Two qubits with XX coupling, and one mode with transverse coupling

With Pauli matrices X, Y, Z and an untruncated oscillator a, in units of a's quantum,
H = 0.5Z₁ + Z₂ − 0.25X₁X₂ + a†a + (0.6X₁ + 0.3X₂)(a + a†).
Bound the ground energy E from below, by sums of squares and by constraints on the ground state's moments.

Bounds are rounded outwards (lower ones down, upper ones up). Gaps and percentages come from the printed numbers, unless stated otherwise.

H is real and commutes with Z₁Z₂(−1)^(a†a). A Ritz state with up to 10 quanta gives E ≤ −1.83845329, which is S ≈ 0.318 below the uncoupled level at −1.5207. Dropping the square A†A with A = 0.6X₁ + 0.3X₂ + a leaves −0.45 + 0.5Z₁ + Z₂ − 0.61X₁X₂, so E ≥ −2.0693, a gap of 0.73 S.

Any other squares A†A may be dropped too, if what remains acts on the qubits alone. Letting A combine a, a† and qubit operators of the same symmetry gives −1.8694, closing 87% of that gap. Further terms in A, the best pair first, with the runners-up in brackets:
Z₁a and Z₁a†: −1.8440, 98% closed (in their place, the pair with Z₁Z₂a would reach about −1.8449 and that with X₁X₂a −1.8469).
X₁X₂a and X₁X₂a†: −1.8402, 99% closed (in their place, the pair with iY₁X₂a would reach about −1.8402 and that with Z₂a −1.8435).
iX₁Y₂a and iX₁Y₂a†: −1.83895, 99.8% closed (in their place, the pair with Z₂a would reach about −1.83908 and that with Y₁Y₂a −1.83989).

Pruned and rounded, such a certificate is H = R + Σ Qᵢⱼvᵢ†vⱼ, with Q positive semidefinite and given by its lower triangle:
v = (X₁, iY₁, X₂, iY₂, a, a†, Z₁a, Z₁a†),
Q = [0.346; −0.277, 0.409; −0.125, 0.05, 0.601; 0.12, 0, −0.5, 0.436; 0.24, 0.055, 0.222, −0.086, 0.763; 0.012, −0.089, 0.078, −0.086, −0.056, 0.042; −0.174, 0.262, 0.006, 0.022, 0.027, −0.061, 0.171; −0.03, 0.086, −0.006, 0.022, 0.061, −0.027, 0.056, 0.024].
Expanding reproduces H's terms with oscillators, here up to adjoints:
X₁a: 0.24 + 0.012 + 0.262 + 0.086 = 0.6
X₂a: 0.222 + 0.078 = 0.3
a†a: 0.763 + 0.042 + 0.171 + 0.024 = 1
iY₁a: 0.174 − 0.03 − 0.055 − 0.089 = 0
iY₂a: 0.086 − 0.086 = 0
Z₁X₂a: 0.006 − 0.006 = 0
iZ₁Y₂a: −0.022 + 0.022 = 0
a²: −0.056 + 0.056 = 0
Z₁a²: 0.061 − 0.061 = 0
Z₁a†a: 2·0.027 − 2·0.027 = 0
What remains is R = −1.858, so E ≥ −1.858. This short version closes 92% of the first gap.

Allowing every A that is linear in the oscillator is the same as minimizing ⟨H⟩ over moments of degree 2 with all ⟨A†A⟩ ≥ 0, and gives −1.838484. An eigenstate also has ⟨[H, O]⟩ = 0, which that optimum violates. Of the most violated cases, these four gain most, with shares from unrounded bounds:
[H, X₁X₂a²] = −0.6X₁a − 1.2X₂a − 2X₁X₂a² + 2iX₁Y₂a² + iY₁X₂a² has the mean −0.0036. Imposed alone, it closes 4.0% of what is left.
[H, X₁Z₂a] = −0.6Z₂ − 0.3iX₁Y₂ + 0.5iY₂a − X₁Z₂a + iY₁Z₂a − 0.6i(X₁Y₂a² + X₁Y₂a†a) has the mean 3.8e-4. Imposed alone, it closes under 1% of what is left.
[H, X₁a] = −0.6 − 0.3X₁X₂ − X₁a + iY₁a has the mean 3.0e-4. Imposed alone, it closes under 1% of what is left.
[H, Z₁X₂a] = −0.3Z₁ − 0.6iY₁X₂ + 0.5iY₁a − Z₁X₂a + 2iZ₁Y₂a − 1.2i(Y₁X₂a² + Y₁X₂a†a) has the mean 2.9e-4. Imposed alone, it closes under 1% of what is left.
A ground state has ⟨O†[H, O]⟩ ≥ 0 as well, since O cannot lower its energy. One case limits the fourth moment:
O = a²: ⟨1.2X₁a†²a + 0.6X₂a†²a + 2a†²a²⟩ ≤ 0.

In the table O runs over the products whose commutator fits the degree, and ⟨Oᵢ†[H, Oⱼ]⟩ is a positive matrix.
constraints | moments | lower bound | gap/S | time
degree 2: squares | 27 | −1.838484 | 9.7e-5 | 20 ms
and [H, O] | 27 | −1.8384630 | 3.1e-5 | 20 ms
and O†[H, O] | 27 | −1.8384625 | 2.9e-5 | 50 ms
degree 4: squares alone | 65 | −1.838484 | 9.7e-5 | 40 ms
and O†[H, O] for O = a² | 65 | −1.838469 | 4.9e-5 | 40 ms
and [H, O] | 65 | −1.8384571 | 1.2e-5 | 40 ms
and O†[H, O] | 65 | −1.83845333* | 1.3e-7 | 0.1 s
*Proved, but the solver was too inaccurate to tell whether these constraints give more.
Squares of degree 4 alone gain nothing, as their quartic terms cannot cancel. The solver's residuals are bounded with the ground state's ‖aᵏψ‖ ≤ 0.9ᵏ, which follows from taking those powers for O. Maximizing ⟨H⟩ under the last row's constraints gives E ≤ −1.8384532 with no trial state.

With ⟨H⟩ held below the Ritz bound, the sixth row encloses these moments of the equal mixture of ground states:
moment | first row's optimum (uncertified) | proved
⟨Z₁⟩ | −0.693 | [−0.6931, −0.6930]
⟨Z₂⟩ | −0.886 | [−0.8858, −0.8857]
⟨X₁X₂⟩ | 0.394 | [0.3934, 0.3935]
⟨X₁a⟩ | −0.500 | [−0.4997, −0.4996]
⟨X₂a⟩ | −0.329 | [−0.3290, −0.3288]
⟨a²⟩ | 0.399 | [0.3984, 0.3985]
⟨a†a⟩ | 0.290 | [0.2891, 0.2892]